Bounding an observable with 2-RDM conditions: 5 electrons in 5 orbitals of H₃C···CH₃···SiH₃ with C1 2.72 Å from C5 and 1.97 Å from Si

The reacting complex H₃C···CH₃···SiH₃, with C1 2.72 Å from C5 and 1.97 Å from Si, in a straight line. Bond lengths in Å: C1–H3 1.08. We keep 5 electrons in 5 localized ROHF/cc-pVDZ orbitals of the doublet, and freeze the other 30. Filled in the mean field: 1 = σ(C1–H3), 2 = σ(C1–Si). Half filled: 3 = sp(C5). Empty: 4 = σ*(C1–Si), 5 = σ*(C1–H3).

H = Σ h_pq E_pq + ½ Σ (pq|rs)(E_pq E_rs − δ_qr E_ps), where E_pq = a_p†a_q + b_p†b_q, and a and b annihilate up and down electrons. Our bounds are for this finite model, defined by these rounded integrals, with h_pq = h_qp, (pq|rs) = (qp|rs) = (rs|pq) and all others zero. Repulsion integrals under 5 were replaced by their mean field. All energies are in millihartree.
h11 = −2357, h22 = −2060, h33 = −1222, h44 = −1308, h55 = −1473, h12 = −138, h13 = 35, h14 = −31, h15 = −150, h23 = −17, h24 = −296, h25 = −54, h34 = 19, h35 = 1, h45 = −22
(11|11) = 688, (11|22) = 398, (11|33) = 229, (11|44) = 354, (11|55) = 632, (22|22) = 569, (22|33) = 181, (22|44) = 460, (22|55) = 401, (33|33) = 583, (33|44) = 168, (33|55) = 221, (44|44) = 422, (44|55) = 360, (55|55) = 634
(12|12) = 21, (14|14) = 15, (15|15) = 151, (23|23) = 7, (24|24) = 106, (25|25) = 18, (34|34) = 5, (45|45) = 16
(11|12) = 21, (11|13) = −29, (11|14) = 7, (11|23) = 9, (11|24) = 106, (11|25) = 21, (22|12) = 25, (22|13) = −11, (22|14) = 20, (22|15) = 81, (22|23) = 35, (22|24) = 69, (22|25) = 12, (22|34) = −9, (22|45) = 6, (33|12) = −11, (33|13) = 17, (33|14) = −10, (33|15) = 5, (33|23) = −36, (33|24) = 31, (33|34) = 35, (33|45) = −6, (44|12) = 16, (44|13) = −10, (44|14) = 13, (44|15) = 75, (44|23) = 27, (44|24) = 50, (44|25) = 6, (44|34) = −9, (55|12) = 14, (55|13) = −26, (55|15) = −10, (55|23) = 10, (55|24) = 112, (55|25) = 14
(12|14) = 15, (12|24) = 6, (12|25) = 16, (12|45) = 14, (14|25) = 12, (14|45) = 14, (15|23) = 6, (15|24) = 45, (15|35) = −10, (24|34) = 10, (25|45) = 15

We want two-sided bounds on A = m2n4, a charge correlation of σ(C1–Si) and σ*(C1–Si), in the lowest doublet. Which conditions matter for it? The variational 2-RDM (two-electron reduced density matrix) lower bound, or bootstrap, is a semidefinite program. Its unknowns are the one- and two-body moments (expectation values), and it minimizes ⟨H⟩ under conditions that the true state meets. The moments that it finds, the minimizer, need not be those of any state. They can be taken real, and averaged over spin rotations. For an open shell, averaging over rotations makes the program smaller but the bound weaker. We start with the sum rules ⟨N⟩ = 5, ⟨E_pq N⟩ = 5⟨E_pq⟩ and ⟨S²⟩ = ¾, and with ⟨O†O⟩ ≥ 0 for every O that removes two electrons (the P condition), adds two (Q) or moves one (G). To bound A, we minimize ⟨A⟩ or ⟨−A⟩ instead, with the ceiling ⟨H⟩ ≤ −6462.43, which is just above the energy of CI in the configurations 22100, 20120, 02102, 11111, 21020, 11120, 00122, 20102, 02120, 12002, 11102 and 21110. We build several such CI states with the help of the exact eigenvector, and pick one with a small error. At each step we try further conditions, going on to larger ones, up to a limit, if none gains much. We shortlist them by their results, and from that list keep the cheapest that narrows the range at least two thirds as much as the best. Tables also give the gain in the energy bound.

For orbital 1, say, α1 = a1†a1, β1 = b1†b1, α1′ = 1 − α1, n1 = E11, m1 = 2 − n1, q1 = n1 − 1, S1 is its spin, and z1, s1 and d1 project on zero, single and double occupation. A configuration lists the number of electrons in each orbital. We compare with a trial state, here the lowest doublet eigenvector, at −6462.518. Its main configurations, with their weights rounded down, are 22100 98.2%, 20120 0.78%, 02102 0.73%, 11111 0.19%. Numbers are computed in floating point unless they are called proved. Proved bounds are rounded outwards. Unproved energies and gains can be off by 1 in their last digit, as we round them so that they add up. Working uses the printed numbers, an expectation value given without working uses the unrounded moments, and a 0 may be a small number rounded.

The trial state has ⟨A⟩ = 0.0341. Adding λA to H, made Hermitian, would change its energy by λ⟨A⟩ − ½χλ² to second order, with χ = 0.222 per hartree. So actual states with a small extra energy g can shift ⟨A⟩ by about √(2χg). P, Q and G bound the energy by −6463.697, which is g = 1.267 below the ceiling, and that suggests a range of ±0.0237. Diagonalizing H + λA for all λ shows that actual doublet states within that g shift it by −0.0194 and +0.0280 at most.

Step 1. The range is 0.0172 to 0.0667, a width of 0.0495. We always look at the end that is further from the trial state's value. Here that is the upper end, the minimizer of ⟨−A⟩. We show a few of the moments, rounded, in units of 10⁻⁴. We mostly pick ones that differ a lot from the trial state's, or that A or a test below depends on.
moment | meaning | trial state | minimizer
d4 | σ*(C1–Si) doubly occupied | 82 | 166
d5 | σ*(C1–H3) doubly occupied | 76 | 85
n4 | electrons in σ*(C1–Si) | 184 | 345
m2n4 | holes in σ(C1–Si) times electrons in σ*(C1–Si) | 341 | 667
S1·S3 | spin correlation of σ(C1–H3) and sp(C5) | 0 | −75
S2·S5 | spin correlation of σ(C1–Si) and σ*(C1–H3) | 5 | 9
E42² | a pair from σ(C1–Si) to σ*(C1–Si) | −1769 | −2482
Against the trial state, the minimizer changes the terms of H that move no electrons by +10.64. Among the others, it saves most on moving a pair from σ(C1–Si) to σ*(C1–Si) (−7.55).

To find the numbered tests, we scan thousands of simple inequalities at the minimizer, and pick a few that it breaks, favouring short ones with a large estimated gain.

(1) The spin of σ(C1–Si) can couple to σ*(C1–H3) only while that holds one electron, and S2·S5 is −¾ in a singlet and ¼ in a triplet. So S2·S5 ≤ ¼ s5.
⟨¼ s5 − S2·S5⟩ = ¼(13) − 9 = −5.75, which is impossible. The trial state gives 0.1.

(2) X = β3 + α4 + α5 − β4 − β5 takes integer values, so X(X − 1) ≥ 0.
⟨½X(X − 1)⟩ = ⟨β4 + β5 + β3α4 − β3β4 + β3α5 − β3β5 − α4β4 + α4α5 − β4α5 − α4β5 + β4β5 − α5β5⟩ = 172 + 92 + 59 − 98 + 31 − 60 − 166 + 18 − 24 − 24 + 18 − 85 = −67, which is impossible. The trial state gives 7.8.

(3) W = S1·S5 − S2·S5 vanishes unless σ*(C1–H3) has an unpaired electron. If only orbital 1 has one too, W ≥ −¾, and if only 2 has, W ≥ −¼. If both have, W is 0 in the quartet and ±½√3 in the doublets. So, rounding down, W ≥ −⅞ s5.
⟨⅞ s5 + S1·S5 − S2·S5⟩ = ⅞(13) + (−10) − 9 ≈ −7.6, which is impossible. The trial state gives 1.9.

Erdahl's T1 condition is ⟨O†O + OO†⟩ ≥ 0 for any sum O of products of three annihilators. The three-body terms cancel. T2 is like T1, but for products of a creator followed by two annihilators. Braces limit O to some orbitals. Three sets in braces give the orbitals for each of O's three factors. Doublet or quartet limits O to that spin. The Brillouin conditions are ⟨[H, E_pq]⟩ = 0, which holds in any eigenstate.
A condition's cost is its number of Lagrange multipliers: one for an equation or inequality, and r(r + 1)/2 for each spin block with r rows, which makes 1000 for P, Q and G.
To search for good orbitals for a type of condition, we estimate the gains of many choices for the end that we look at, solve with up to three of the most promising, and list the best for that end. Other candidates may just take the orbitals of a numbered test. In all we solve with 19 conditions, and list 10. From a long list like this one we also drop some at random, but never the best of all for that end.
condition | cost | energy gain | least ⟨A⟩ | greatest ⟨A⟩ | width
(3) alone | 1 | 0.032 | 0.0173 | 0.0659 | 0.0486
(2) alone | 1 | 0.046 | 0.0174 | 0.0658 | 0.0484
(1) alone | 1 | 0.012 | 0.0172 | 0.0662 | 0.0490
T1 on {3,4} | 3 | 0.009 | 0.0172 | 0.0664 | 0.0492
Brillouin conditions | 10 | 0.000 | 0.0172 | 0.0665 | 0.0493
(1) for every choice of orbitals | 20 | 0.067 | 0.0175 | 0.0651 | 0.0476
(2) for every choice of orbitals | 30 | 0.047 | 0.0174 | 0.0658 | 0.0484
T2 on {4,5}†{5}{1,2} | 46 | 0.245 | 0.0184 | 0.0625 | 0.0441
(3) for every choice of orbitals | 60 | 0.116 | 0.0177 | 0.0645 | 0.0468
quartet T2 on {4,5}†{1,4,5}{2,4,5} | 78 | 0.458 | 0.0194 | 0.0587 | 0.0393
The Brillouin conditions close 0% of the energy gap, and under 1% of the range. We keep quartet T2 on {4,5}†{1,4,5}{2,4,5}.

Step 2. We look at the upper end, the minimizer of ⟨−A⟩.
moment | meaning | trial state | minimizer
z2 | σ(C1–Si) empty | 80 | 144
m2n4 | holes in σ(C1–Si) times electrons in σ*(C1–Si) | 341 | 587
S1·S3 | spin correlation of σ(C1–H3) and sp(C5) | 0 | −77
S3·S4 | spin correlation of sp(C5) and σ*(C1–Si) | 0 | 74
E42² | a pair from σ(C1–Si) to σ*(C1–Si) | −1769 | −2319

(4) The spin of σ(C1–H3) can't pair fully with sp(C5) and σ*(C1–H3) at once. They have spin j ≤ 1, and its product with a spin ½ is at least −(j + 1)/2. So S1·(S3 + S5) ≥ −s1.
⟨s1 + S1·S3 + S1·S5⟩ = 16 + (−77) + (−11) = −72, which is impossible. The trial state gives 11.1.

(5) X = β1′ + β2′ + α3 − α1′ − α2′ takes integer values, so X(X − 1) ≥ 0.
⟨½X(X − 1)⟩ = ⟨α1′ + α2′ − α1′β1′ + α1′α2′ − β1′α2′ − α1′β2′ + β1′β2′ − α1′α3 + β1′α3 − α2′β2′ − α2′α3 + β2′α3⟩ = 89 + 152 − 81 + 18 − 24 − 24 + 18 − 74 + 23 − 144 − 93 + 64 = −76, which is impossible. The trial state gives 9.

We can ask that a few orbitals have a positive reduced density matrix, with only the electron numbers and spins that the other orbitals can complete. Its higher moments are new unknowns, shared with any other condition on those orbitals.
We solve with 12 conditions, and list 8.
condition | cost | energy gain | least ⟨A⟩ | greatest ⟨A⟩ | width
(5) alone | 1 | 0.066 | 0.0198 | 0.0574 | 0.0376
Brillouin conditions | 10 | 0.000 | 0.0194 | 0.0586 | 0.0392
(4) for every choice of orbitals | 30 | 0.066 | 0.0198 | 0.0574 | 0.0376
(5) for every choice of orbitals | 30 | 0.070 | 0.0199 | 0.0574 | 0.0375
T1 on {2,3,4} | 37 | 0.112 | 0.0201 | 0.0562 | 0.0361
quartet T2 on {1,2}†{1,3,4}{2,3,4} | 78 | 0.108 | 0.0202 | 0.0566 | 0.0364
density matrix of {1,3,5} | 103 | 0.118 | 0.0203 | 0.0566 | 0.0363
T1 on {5}{1,2}{1,3,4,5} | 106 | 0.277 | 0.0215 | 0.0532 | 0.0317
We keep T1 on {5}{1,2}{1,3,4,5}.

Step 3. We look at the upper end, the minimizer of ⟨−A⟩. The unit is now 10⁻⁵.
moment | meaning | trial state | minimizer
d4 | σ*(C1–Si) doubly occupied | 821 | 1300
m2n4 | holes in σ(C1–Si) times electrons in σ*(C1–Si) | 3414 | 5317
S2·S3 | spin correlation of σ(C1–Si) and sp(C5) | 0 | −309
S3·S4 | spin correlation of sp(C5) and σ*(C1–Si) | 1 | 380
E42² | a pair from σ(C1–Si) to σ*(C1–Si) | −17695 | −22035

(6) The spin of σ(C1–H3) can couple to σ*(C1–Si) only while that holds one electron. So S1·S4 ≤ ¼ s4.
⟨¼ s4 − S1·S4⟩ = ¼(225) − 63 = −6.75, which is impossible. The trial state gives 1.9.

(7) This tests the amplitude for moving an electron from σ(C1–Si) to sp(C5) with the T1 operators u = a2b2a4 and v = a2b3a4, writing (u,v) for ⟨u†v + vu†⟩.
(u,u) = ⟨α2β2α4 + α2′β2′α4′⟩ = ⟨α4 + α2′β2′ − α2′α4 − β2′α4⟩ = 1413 + 1270 − 1364 − 1295 = 24
(v,v) = ⟨α2β3α4 + α2′β3′α4′⟩ = ⟨α2′ − α2′β3 − α2′α4 + β3α4⟩ = 1389 − 591 − 1364 + 562 = −4, which is already impossible
(u,v) = ⟨−b3†b2α2′ + b3†b2α4⟩ = −1 + (−70) = −71
For O = u + v, (O,O) = 24 + (−4) + 2(−71) = −122, which is impossible. The trial state gives 36.

We solve with 22 conditions, and list 10.
condition | cost | energy gain | least ⟨A⟩ | greatest ⟨A⟩ | width
(6) alone | 1 | 0.004 | 0.0215 | 0.0530 | 0.0315
(7) with any coefficients | 3 | 0.008 | 0.0215 | 0.0528 | 0.0313
Brillouin conditions | 10 | 0.002 | 0.0216 | 0.0530 | 0.0314
density matrix of {1,4} | 15 | 0.004 | 0.0215 | 0.0530 | 0.0315
density matrix of {2,3,4} | 103 | 0.077 | 0.0222 | 0.0512 | 0.0290
quartet T2 on {1,4,5}†{1,4,5}{2,4,5} | 171 | 0.043 | 0.0220 | 0.0521 | 0.0301
T2 on {1,3,4,5}†{4}{1,2} | 172 | 0.034 | 0.0218 | 0.0522 | 0.0304
T1 on {1,2,3,4} | 220 | 0.137 | 0.0228 | 0.0496 | 0.0268
quartet T2 on {1,2,4,5} | 300 | 0.090 | 0.0225 | 0.0509 | 0.0284
T1 on {2,5}{1,2,4}{1,2,3,4} | 396 | 0.226 | 0.0240 | 0.0477 | 0.0237
We keep T1 on {2,5}{1,2,4}{1,2,3,4}.

Step 4. We look at the upper end, the minimizer of ⟨−A⟩.
moment | meaning | trial state | minimizer
m2 | holes in σ(C1–Si) | 1828 | 2522
n4 | electrons in σ*(C1–Si) | 1843 | 2536
m2n4 | holes in σ(C1–Si) times electrons in σ*(C1–Si) | 3414 | 4769
q3n4 | excess electrons in sp(C5) times electrons in σ*(C1–Si) | −29 | −68
E42² | a pair from σ(C1–Si) to σ*(C1–Si) | −17695 | −20950

(8) This tests the amplitude for moving a pair from σ(C1–H3) to σ(C1–Si) with the T1 operators u = a2b2a4, v = a3b3a4 and w = a1b1a4.
(u,u) = ⟨α2β2α4 + α2′β2′α4′⟩ = ⟨α4 + α2′β2′ − α2′α4 − β2′α4⟩ = 1268 + 1131 − 1228 − 1156 = 15
(v,v) = ⟨α3β3α4 + α3′β3′α4′⟩ = ⟨1 − α3 − β3 − α4 + α3β3 + α3α4 + β3α4⟩ = 100000 − 49988 − 49988 − 1268 + 12 + 618 + 616 = 2
(w,w) = ⟨α1β1α4 + α1′β1′α4′⟩ = ⟨α4 + α1′β1′ − α1′α4 − β1′α4⟩ = 1268 + 756 − 73 − 109 = 1842
(u,v) = ⟨a3†b3†b2a2⟩ = 7
(u,w) = ⟨a2†b2†b1a1⟩ = 152
(v,w) = ⟨a3†b3†b1a1⟩ = 4
For O = 13u − 11v − w, (O,O) = 169(15) + 121(2) + 1842 − 286(7) − 26(152) + 22(4) = −1247, which is impossible. The trial state gives 918.

T2′ extends T2 by letting each of its two squares add its own single annihilators, on any of the same orbitals, to O.
We solve with 34 conditions, and list 10.
condition | cost | energy gain | least ⟨A⟩ | greatest ⟨A⟩ | width
(8) with any coefficients | 6 | 0.000 | 0.0240 | 0.0477 | 0.0237
Brillouin conditions | 10 | 0.001 | 0.0240 | 0.0476 | 0.0236
T1 on {4}{1,2,3}{1,2,3} | 51 | 0.005 | 0.0241 | 0.0476 | 0.0235
T1 on {1,2,4,5} | 220 | 0.025 | 0.0244 | 0.0468 | 0.0224
T2 on {1,2,4,5}†{5}{1,4,5} | 246 | 0.001 | 0.0240 | 0.0476 | 0.0236
density matrix of {1,2,4,5} | 750 | 0.082 | 0.0252 | 0.0451 | 0.0199
quartet T2 on {1,2,4,5}†{1,3,4,5}{2,3,4,5} | 820 | 0.063 | 0.0249 | 0.0458 | 0.0209
all of T1 | 875 | 0.097 | 0.0255 | 0.0448 | 0.0193
T2′ on {1,2,3,4,5}†{1,2,4}{1,2,4,5} | 4120 | 0.104 | 0.0255 | 0.0444 | 0.0189
T2 on {1,2,4,5}†{1,2,4,5}{1,3,4,5} | 5098 | 0.098 | 0.0254 | 0.0446 | 0.0192
We keep the density matrix of {1,2,4,5}.

For comparison, we add whole conditions to P, Q and G in place of ours.
condition | cost | energy gap | width | width with the Brillouin conditions too
all of T1 | 875 | 0.123 | 0.0194 | 0.0193
all of T2′ | 10455 | 0.017 | 0.0136 | 0.0136

For the member of the multiplet with Sz = S, which S₊ annihilates, instead of the average over rotations, P, Q and G alone would cost 2795 and leave an energy gap of 0.817.

For the conditions that we kept, the Lagrange multipliers write A and −A as constants plus terms with nonnegative expectation values (sum-of-squares certificates, too long to print). Rounding them and the trial state, checking in exact arithmetic and rounding the result outwards proves 0.0251 ≤ ⟨A⟩ ≤ 0.0451.